19 + 7 + 4 unequal charges on the sphere S² with the logarithmic repulsion −ln r

30 classical particles lie on the unit sphere in ℝ³: 19 of kind A with charge q = 1, 7 of kind B with charge q = 3 and 4 of kind C with charge q = 10. A pair at chord distance r has the energy qq′ times −ln r. Enclose the lowest total energy E₀.

Bounds are rounded outwards (lower ones down, upper ones up). Unless stated otherwise, gaps come from the printed bounds, and shares of the gap are rounded so that they add up.

With t = x·y = 1 − r²/2, two unit charges have f(t) = −½ ln(2 − 2t). The zonal polynomials of S² are P₁ = t, P₂ = (3t² − 1)/2, P₃ = (5t³ − 3t)/2, P₄ = (35t⁴ − 30t² + 3)/8, … By the addition theorem, Σ_ij z_i z_j P_k(t_ij) ≥ 0 for any weights z.

First take z = q. Then any h = Σ c_k P_k ≤ f with c₁, c₂, … ≥ 0 gives E₀ ≥ [6400c₀ − 482h(1)]/2, as Σq = 80 and Σq² = 482. That is the Delsarte–Yudin problem for M = 3200/241 ≈ 13.278 equal particles. If their low multipoles vanished, a particle's partners would have Σ t^j = M⟨t^j⟩ − 1, with the uniform average ⟨t^j⟩, that is −1, 3.426, −1, 1.6556, −1, 0.8969, … The best h of degree m touches f at the nodes t of their Gauss or Radau rule, with weights w, and proves 241 Σ w f. The table uses the unrounded t and w.
m | t (w) | f(t) | lower bound
1 | −0.081 (12.28) | −0.3857 | −1142
2 | −1 (3), 0.215 (9.28) | −0.6931, −0.2255 | −1005.0
3 | −0.630 (5.83), 0.415 (6.45) | −0.5910, −0.07867 | −952.6
4 | −1 (1.2), −0.413 (5.76), 0.484 (5.33) | −0.6931, −0.5196, −0.01603 | −941.2
5 | −0.883 (2.12), −0.318 (5.14), 0.500 (5.02) | −0.6631, −0.4845, −0.0002786 | −939.6

A single h touches f at the same t for all pairs, whatever their charges. Instead give pairs of the kinds a and b their own h_ab = c_ab + Σ G_k[a, b] P_k ≤ f. If the matrices G_k are positive semidefinite, each multipole term T_k = ½ Σ_ij q_i q_j G_k[a_i, a_j] P_k(t_ij) is nonnegative, and E is a constant plus Σ_pairs qq′(f − h_ab) + Σ T_k. A certificate of degree 3, checked in interval arithmetic, is
h_AA = −0.24681 + 0.6598 P₁ + 0.2689 P₂ + 0.1378 P₃
h_AB = −0.24539 + 0.6481 P₁ + 0.2572 P₂ + 0.1172 P₃
h_AC = −0.25031 + 0.6057 P₁ + 0.2078 P₂ + 0.0662 P₃
h_BB = −0.24541 + 0.6367 P₁ + 0.2461 P₂ + 0.1 P₃
h_BC = −0.25308 + 0.595 P₁ + 0.1988 P₂ + 0.0564 P₃
h_CC = −0.267 + 0.5561 P₁ + 0.1607 P₂ + 0.0319 P₃
The G_k pass an exact positivity test, with determinants 2.8×10⁻⁹, 2.4×10⁻⁹, 3.0×10⁻⁹. The constant is qq′c_ab for each pair, less ½q² Σ_k G_k[a, a] for each particle:
E₀ ≥ 171 × (−0.24681) + 399 × (−0.24539) + 760 × (−0.25031) + 189 × (−0.24541) + 840 × (−0.25308) + 600 × (−0.267) − 9.5 × 1.0665 − 31.5 × 0.9828 − 200 × 0.7487 = −940.35036.

Semidefinite programs give the best certificates. The middle columns are the dual optimum's nearest shell with at least 0.05 partners, as t (partners), and are uncertified.
degree | A around A | A around B | A around C | B around B | B around C | C around C | lower bound | seconds
1 | 0.052 (18) | 0.027 (19) | −0.07 (19) | 0.002 (6) | −0.098 (7) | −0.208 (3) | −1137 | 0.09
2 | 0.399 (15.07) | 0.365 (14.61) | 0.225 (13.34) | 0.329 (5.23) | 0.183 (4.83) | 0.014 (2.67) | −997.7 | 0.1
3 | 0.642 (11.75) | 0.601 (10.08) | 0.405 (8.26) | 0.559 (2.96) | 0.356 (3.91) | 0.133 (2.13) | −940.3 | 0.2
6 | 0.839 (6.69) | 0.781 (4.08) | 0.521 (6.53) | 0.721 (1.86) | 0.445 (3.53) | 0.131 (1.65) | −912.89 | 0.4
9 | 0.9 (3.81) | 0.817 (3.39) | 0.587 (5.01) | 0.727 (1.41) | 0.468 (3.39) | 0.16 (1.32) | −908.362 | 0.6
15 | 0.912 (1.95) | 0.834 (3.45) | 0.611 (6.41) | 0.735 (1.72) | 0.475 (2.13) | 0.163 (1.09) | −907.633 | 1.3
24 | 0.912 (1.96) | 0.834 (3.45) | 0.611 (6.36) | 0.735 (1.72) | 0.475 (2.13) | 0.163 (1.11) | −907.633 | 2.9

The best of 800 numerical descents (point group C1) has its nearest pairs in these ranges (up to four in a row).
pairs | t (partners) | energy of all such pairs
A around A | 0.93 to 0.84 (2.21), 0.74 to −0.99 (15.79) | −38.3846
A around B | 0.86 to 0.81 (3.29), 0.69 to 0.23 (5.29), 0.15 to 0.02 (1.29), −0.06 (0.14) | −80.3614
A around C | 0.64 to 0.57 (6), 0.34 to 0.13 (3.75), −0.02 to −0.21 (2.5), −0.31 to −0.35 (0.5) | −203.9235
B around B | 0.76 to 0.7 (1.71), 0.58 to 0.54 (0.57), 0.06 to 0.03 (0.57), −0.43 (0.29) | −49.3784
B around C | 0.49 to 0.46 (1.75), 0.19 to 0.09 (1.75), −0.01 (0.25), −0.1 (0.25) | −268.4280
C around C | 0.16 to 0.14 (1.5), −0.59 (0.5), −0.79 (0.5), −0.87 (0.5) | −266.9894
So −907.633 ≤ E₀ ≤ −907.465. Relative to the correlation energy (the 335.9 saved over random positions), the gap is 9.6% with a single h of degree 5, and with matrices 68% at degree 1, 27% at 2, 9.8% at 3, 1.6% at 6, 0.27% at 9, 0.050% at 15 and 0.050% at 24.

From unrounded values, the last gap comes from f − h on AB pairs (15%), f − h on AA pairs (11%), T₁₃ (9%), f − h on AC pairs (9%) and other terms, each no larger (56% in all). In the degree-24 certificate, the top eigenvectors of G₁, G₂, …, times the charges, weight a C 8.87, 6.82, 4.28, 1.75, −0.32, −1.57, −1.86, −1.31 times as much as an A, against the charge ratio 10.